An organic radical with 17 nuclei, in a field

An electron spin 1/2 has H = 100 Sᶻ + Σ A S·I (model values, MHz) with 4 × ²H (I = 1, A = 2), 6 × ¹⁹F (I = 1/2, A = 1), 3 × ¹⁹F (I = 1/2, A = −5) and 4 × ²H (I = 1, A = −24). Bound the lowest energy E at M = Sᶻ + Σ Iᶻ = −5, 0 and 7.

Bounds are rounded outwards (lower ones down, upper ones up), and the pieces' minima and the coefficients in Hψ/ψ are rounded down. Gains and percentages come from the printed bounds.

A star of bonds has no sign problem, so by Perron–Frobenius each group's total spin K is maximal in the lowest state, K = (4, 3, 3/2, 4). Give each a piece A S·K + βSᶻ − μm, with m = Sᶻ + Kᶻ. These sum to H − μM if Σβ = 100 + 3μ, and then E ≥ μM + the sum of their minima. Their lower Breit–Rabi levels are −A/4 − μm − ½√(A²(K+½)² + 2Aβm + β²), or AK/2 ± β/2 − μm in the stretched states m = ±(K+½). With μ = 0, β = (69, 31, 0, 0) gives E ≥ −38.606 − 17.045 − 3.750 − 48.000 = −107.401 at every M.

Barta's bound is E ≥ min Hψ/ψ for any ψ > 0, with the off-diagonal elements made negative. View a group as 2K qubits with n up, and take ψ = Π zⁿ. To the diagonal energy, flip-flops add −Σ|A|z(2K − n)/2 with the electron up, and −Σ|A|n/(2z) with it down.

M = −5. The basis state Sᶻ = −1/2, Kᶻ = (4, −3, −3/2, −4) gives E ≤ −(100 + 2×4 − 1×3 + 5×3/2 + 24×4)/2 = −104.25. With μ = −0.94 the minima are:
  A = 2, β = 102.61, at m = 7/2: −0.5 + 3.29 − ½√(9² + 1436.54 + 102.61²) ≥ −52.088
  A = 1, β = 5.47, at m = −7/2 (stretched): 1.5 − 2.735 − 3.29 ≥ −4.525
  A = −5, β = −2.99, at m = −1: 1.25 − 0.94 − ½√(10² − 29.9 + 2.99²) ≥ −4.136
  A = −24, β = −7.91, at m = −9/2 (stretched): −48 + 3.955 − 4.23 ≥ −48.275
So E ≥ −52.088 − 4.525 − 4.136 − 48.275 + 4.7 = −104.324. With z = (12, 0.86, 0.7, 0.92), Hψ/ψ is at least:
  electron up, Σn = 7: −95.9 + 13n₁ + 0.93n₂ − 0.75n₃ − 0.96n₄, least at (0, 0, 0, 7): −102.62
  electron down, Σn = 8: −96.25 − 1.084n₁ − 1.082n₂ − 1.072n₃ − 1.044n₄, least at (8, 0, 0, 0): −104.922
So E ≥ −104.922 by Barta. Diagonalizing 225 states certifies [−104.322888, −104.322887], with ⟨Kᶻ⟩ ≈ (3.99, −2.99, −1.50, −4.00).

M = 0. The basis state Sᶻ = −1/2, Kᶻ = (4, 2, −3/2, −4) gives E ≤ −(100 + 2×4 + 1×2 + 5×3/2 + 24×4)/2 = −106.75. With μ = −0.486 the minima are:
  A = 2, β = 65, at m = 7/2: −0.5 + 1.701 − ½√(9² + 910 + 65²) ≥ −34.910
  A = 1, β = 39.442, at m = 3/2: −0.25 + 0.729 − ½√(3.5² + 118.326 + 39.442²) ≥ −20.053
  A = −5, β = −1.7, at m = −2 (stretched): −3.75 + 0.85 − 0.972 ≥ −3.872
  A = −24, β = −4.2, at m = −9/2 (stretched): −48 + 2.1 − 2.187 ≥ −48.087
So E ≥ −34.910 − 20.053 − 3.872 − 48.087 = −106.922. With z = (9.6, 9.6, 1, 1), Hψ/ψ is at least:
  electron up, Σn = 12: −112.85 + 10.6n₁ + 5.3n₂, least at (0, 1, 3, 8): −107.55
  electron down, Σn = 13: −96.25 − 1.105n₁ − 0.553n₂, least at (8, 5, 0, 0): −107.855
So E ≥ −107.855 by Barta. Diagonalizing 396 states certifies [−106.84162, −106.84161], with ⟨Kᶻ⟩ ≈ (3.99, 2.00, −1.50, −3.99).

M = 7. The basis state Sᶻ = −1/2, Kᶻ = (4, 3, 3/2, −1) gives E ≤ −(100 + 2×4 + 1×3 − 5×3/2 + 24×1)/2 = −63.75. With μ = 7.5 the minima are:
  A = 2, β = 0, at m = 7/2: −0.5 − 26.25 − ½√(9² + 0²) ≥ −31.250
  A = 1, β = 4.5, at m = 5/2: −0.25 − 18.75 − ½√(3.5² + 22.5 + 4.5²) ≥ −22.709
  A = −5, β = 15, at m = 1: 1.25 − 7.5 − ½√(10² − 150 + 15²) ≥ −12.865
  A = −24, β = 103, at m = −1/2: 6 + 3.75 − ½√(108² + 2472 + 103²) ≥ −68.903
So E ≥ −31.250 − 22.709 − 12.865 − 68.903 + 52.5 = −83.227. With z = (13.3, 27.6, 6.72, 2.19), Hψ/ψ is at least:
  electron up, Σn = 19: −353.59 + 14.3n₁ + 14.3n₂ + 14.3n₃ + 14.28n₄, least at (8, 3, 0, 8): −82.05
  electron down, Σn = 20: −96.25 − 1.076n₁ − 0.519n₂ + 2.127n₃ + 6.52n₄, least at (8, 6, 3, 3): −82.031
So E ≥ −82.05 by Barta. Diagonalizing 126 states certifies [−81.0072, −81.0071], with ⟨Kᶻ⟩ ≈ (3.98, 3.00, 1.44, −1.02).

Each bound's distance from the upper end of E's enclosure, relative to that end's gain below the basis state. The last two bounds optimize a log ψ that is quadratic in the n's:
M | gain | pieces | Barta | quadratic, lower | quadratic, upper
−5 | 0.072887 | 1.5% | 822% | −104.322897 (0.014%) | −104.322886 (<0.01%)
0 | 0.09161 | 88% | 1106% | −106.8725 (34%) | −106.84151 (0.11%)
7 | 17.2571 | 13% | 6.0% | −81.29 (1.6%) | −81.0066 (<0.01%)